Onsager's bound for 40 ions in an anisotropic harmonic trap

40 classical point ions move in three dimensions: 20 of kind A (charge q = 1) and 20 of kind B (charge q = 3). A pair at distance r has the energy qq′/r, and the trap gives each particle q(x² + 4y² + 4z²)/2. Enclose the lowest energy E₀.

Bounds are rounded outwards (lower ones down, upper ones up), and the balanced spring constants down. Gaps come from the printed bounds, and shares of the gap are rounded so that they add up.

Onsager's idea is to smear each charge over a ball of radius a. By Newton's theorem that can only lower the repulsions, and it adds the self-energy 3q²/(5a). The result is a charged fluid, whose energy is convex in its density, so it can't lie below the fluid's equilibrium.

The fluid. A uniform ellipsoid with charge Q = 80 cancels the trap if its semi-axes have the product 3Q/9 = 80/3 and its depolarizing factors are 1/9, 4/9 and 4/9. The semi-axes X, Y, Z = 6.14084, 2.08387, 2.08387 balance spring constants of 0.99999, 3.99999, 3.99999, just below the true ones, which keeps the bound valid. Its energy is 0.9Q² R_F(X², Y², Z²) = 5760 × 0.3018745 ≈ 1738.797, with Carlson's elliptic integral.

Smearing also raises a particle's trap energy by (9/10)qa². The two costs are least at a³ = (1/3)q, when the ball has the fluid's density, and then total 0.9q²/a. The table uses the unrounded a.
kind | a | cost each | cost in all
A | 0.6934 | 1.29802 | 25.960
B | 1 | 8.1 | 162.000
Subtracting 187.960 gives E₀ ≥ 1550.83.

The best of 300 numerical descents gives 1550.83 ≤ E₀ ≤ 1553.83. Smearing adds 13.92 to each of its second moments Σqx², which the table compares with the fluid's.
axis | fluid's edge | farthest particle | fluid's moment | crystal's | smeared crystal's
x | 6.14 | 5.18 | 603.4 | 587.6 | 601.5
y | 2.08 | 1.57 | 69.48 | 56.08 | 70.00
z | 2.08 | 1.64 | 69.48 | 55.99 | 69.91

Overlapping balls account for 11.6% of the gap (uncertified, from unrounded values): 9 AA pairs within 1.39, the closest at 1.11 (0.2%); 73 AB pairs within 1.69, the closest at 1.34 (6.1%) and 39 BB pairs within 2.00, the closest at 1.63 (5.3%). The rest is the smeared crystal's energy above the fluid's. Relative to the correlation energy, 185.0, by which the crystal undercuts the 1738.797 of the fluid, the gap is 1.6%. Other shapes, each at its best size, do no better:
smearing | lower bound | gap
hollow spheres | 1541.4 | 6.7%
Gaussian clouds | 1544.46 | 5.1%
balls of one radius, 0.941 | 1547.51 | 3.4%

By the virial theorem the trap holds a third of E₀, so in any ground state its energy is between 516.94 and 517.95.